Bounds on the magnetization curve of the spin-1 Heisenberg antiferromagnet on a modulated honeycomb lattice, J = (1, 1/2, 1, 2/3)

Spins 1 sit on an infinite honeycomb lattice with a periodic pattern of couplings. Its 2D cell has eight sites (A1 to A4, B1 to B4), and B4(0,−1) is B4 shifted by (0,−1) cells. Each cell's twelve bonds form four classes of equivalent bonds:
class 1, J₁ = 1: A1–A2, A3–A4 (making dimers)
class 2, J₂ = 1/2: A1–B4(0,−1), A2–B1, A3–B3, A4–B2(0,1) (making dimers)
class 3, J₃ = 1: B1–B4, B2–B3 (making dimers)
class 4, J₄ = 2/3: A1–B2, A2–B3(−1,0), A3–B1, A4–B4(1,0) (making dimers)
At these couplings classes 1 and 3 are also equivalent to each other, but only symmetries that keep each class are used.
H = Σ J Sᵢ·Sⱼ − h Σ Sᶻᵢ counts each bond once, with ħ = 1. Bound the ground-state energy per site e at every h ≥ 0, and the field h* at which all spins become polarized.

Decimal bounds and ranges are rounded outwards (lower ends down, upper ends up). Gaps and the trial energy's size come from the rounded bounds.

Let c₁, c₂, c₃, c₄ be the mean of ⟨S·S⟩ over each class, and m that of ⟨Sᶻ⟩, which by site letter is m = (1/2)m(A) + (1/2)m(B). Then e = (1/4)c₁ + (1/4)c₂ + (1/4)c₃ + (1/3)c₄ − hm. A piece with total spin T has Tᶻ ≤ T, so any rising line under its levels, plotted against T, is an operator inequality in Tᶻ. Averaged over the piece's symmetry copies, it holds for these means in any state. S₁, S₂, … are a piece's spins as listed, and a sum of spins shares its letter with its quantum number.

The bond A1–A2 has levels −2, −1, 1 at T = 0, 1, 2, so c₁ ≥ max[−2, 2m(A) − 2, 4m(A) − 3].
The bond A1–B4(0,−1) likewise gives c₂ ≥ max[−2, m(A) + m(B) − 2, 2m(A) + 2m(B) − 3].
The bond B1–B4 likewise gives c₃ ≥ max[−2, 2m(B) − 2, 4m(B) − 3].
The bond A1–B2 likewise gives c₄ ≥ max[−2, m(A) + m(B) − 2, 2m(A) + 2m(B) − 3].
(a) On the three-arm star {A1, A2, B2, B4(0,−1)}, K = S₂+S₃+S₄ and T = S₁+K give S₁·K = (1/2)T(T+1) − (1/2)K(K+1) − 1. Its lowest level for each T is −2, −3, −4, −1, 3 at T = 0, 1, 2, 3, 4, and Tᶻ averages to 2m(A) + 2m(B). So
  c₁ + c₂ + c₄ ≥ max[−4, 6m(A) + 6m(B) − 10, 8m(A) + 8m(B) − 13].
(b) On the two-arm star {B1, A3, B4}, K = S₂+S₃ and T = S₁+K give S₁·K = (1/2)T(T+1) − (1/2)K(K+1) − 1. Its lowest level for each T is −2, −3, −1, 2 at T = 0, 1, 2, 3, and Tᶻ averages to m(A) + 2m(B). So
  c₃ + c₄ ≥ max[−3, 2m(A) + 4m(B) − 5, 3m(A) + 6m(B) − 7].
(c) The three-arm star {B1, A2, A3, B4} has the levels of (a), and Tᶻ averages to 2m(A) + 2m(B). So
  c₂ + c₃ + c₄ ≥ max[−4, 6m(A) + 6m(B) − 10, 8m(A) + 8m(B) − 13].

Minimizing e under these, with c₁ ≤ 1, c₂ ≤ 1, c₃ ≤ 1, c₄ ≤ 1, |m(A)| ≤ 1 and |m(B)| ≤ 1, gives a broken line:
h | optimal c₁, c₂, c₃, c₄ | optimal m(A), m(B) | e ≥
0 to 1/3 | −2, −1, −2, −1 | 0, 0 | −19/12
1/3 to 2/3 | −3/2, −1, −3/2, −3/2 | 1/4, 1/4 | −3/2 − (1/4)h
2/3 to 13/6 | −4/3, −4/3, −4/3, −4/3 | 1/3, 1/3 | −13/9 − (1/3)h
13/6 to 13/3 | −1, −1, −1, −1 | 1/2, 1/2 | −13/12 − (1/2)h
above 13/3 | 1, 1, 1, 1 | 1, 1 | 13/12 − h
As e is concave in h, and its slope is at least −1, only the corners need proof, each by a positive combination of the inequalities:
  h = 0: e = (1/6)c₃ + (1/4)(c₁ + c₂ + c₄) + (1/12)(c₃ + c₄) ≥ −1/3 − 1 − 1/4 = −19/12
  h = 1/3: e = (1/12)(c₁ − 2m(A)) + (1/12)(c₃ − 2m(B)) + (1/6)(c₁ + c₂ + c₄) + (1/12)(c₃ + c₄) + (1/12)(c₂ + c₃ + c₄) ≥ −1/6 − 1/6 − 2/3 − 1/4 − 1/3 = −19/12
  h = 2/3: e = (1/8)(c₁ − 2m(A)) + (1/8)(c₃ − 2m(B)) + (1/12)(c₄ − m(A) − m(B)) + (1/8)(c₁ + c₂ + c₄) + (1/8)(c₂ + c₃ + c₄) ≥ −1/4 − 1/4 − 1/6 − 1/2 − 1/2 = −5/3
  h = 13/6: e = (1/4)(c₁ − 2m(A)) + (1/4)(c₂ − m(A) − m(B)) + (1/4)(c₃ − 2m(B)) + (1/3)(c₄ − m(A) − m(B)) ≥ −1/2 − 1/2 − 1/2 − 2/3 = −13/6
  h = 13/3: e = (1/4)(c₁ − 4m(A)) + (1/4)(c₂ − 2m(A) − 2m(B)) + (1/4)(c₃ − 4m(B)) + (1/3)(c₄ − 2m(A) − 2m(B)) ≥ −3/4 − 3/4 − 3/4 − 1 = −13/4

Trial states give upper bounds. In the cone state the spins have azimuth 0° at A1, 180° at A2, 180° at A3, 0° at A4, 0° at B1, 180° at B2, 0° at B3, 180° at B4 in every cell, and one polar angle θ. So e ≤ −(13/12) sin²θ + (13/12) cos²θ − h cos θ, which is least at cos θ = (3/13)h, up to 1.
State 1 has A1, A4, B1 and B3 down and the rest up: c₁ = −1, c₂ = −1, c₃ = −1, c₄ = −1 and m = 0, so e ≤ −13/12.
State 2 has all spins up: c₁ = 1, c₂ = 1, c₃ = 1, c₄ = 1 and m = 1, so e ≤ 13/12 − h.

The pieces are added one at a time below. Gaps are relative to 1.083, the size of the trial energy at h = 0. The last column is what the inequalities allow once e is at most the trial energy, before that is rounded.
h | e ≥ from bonds | with (a) | with (b) | with (c) | e ≤ | gap | m over its saturated value
0 | −2.167 | −1.667 | −1.584 | −1.584 | −1.083 (state 1) | 46% | ≤ 0.50
1 | −2.167 | −1.875 | −1.817 | −1.778 | −1.198 (cone) | 54% | ≤ 0.62
2 | −2.167 | −2.125 | −2.117 | −2.112 | −1.544 (cone) | 52% | ≤ 0.74
3 | −2.584 | −2.584 | −2.584 | −2.584 | −2.121 (cone) | 43% | 0.20 to 0.85
4 | −3.084 | −3.084 | −3.084 | −3.084 | −2.929 (cone) | 14% | 0.41 to 0.97

Above h = 13/3 the lower bound equals the polarized state's energy, so h* ≤ 13/3 < 4.334. The cone is lower than that state up to h = 13/3. So h* = 13/3 exactly.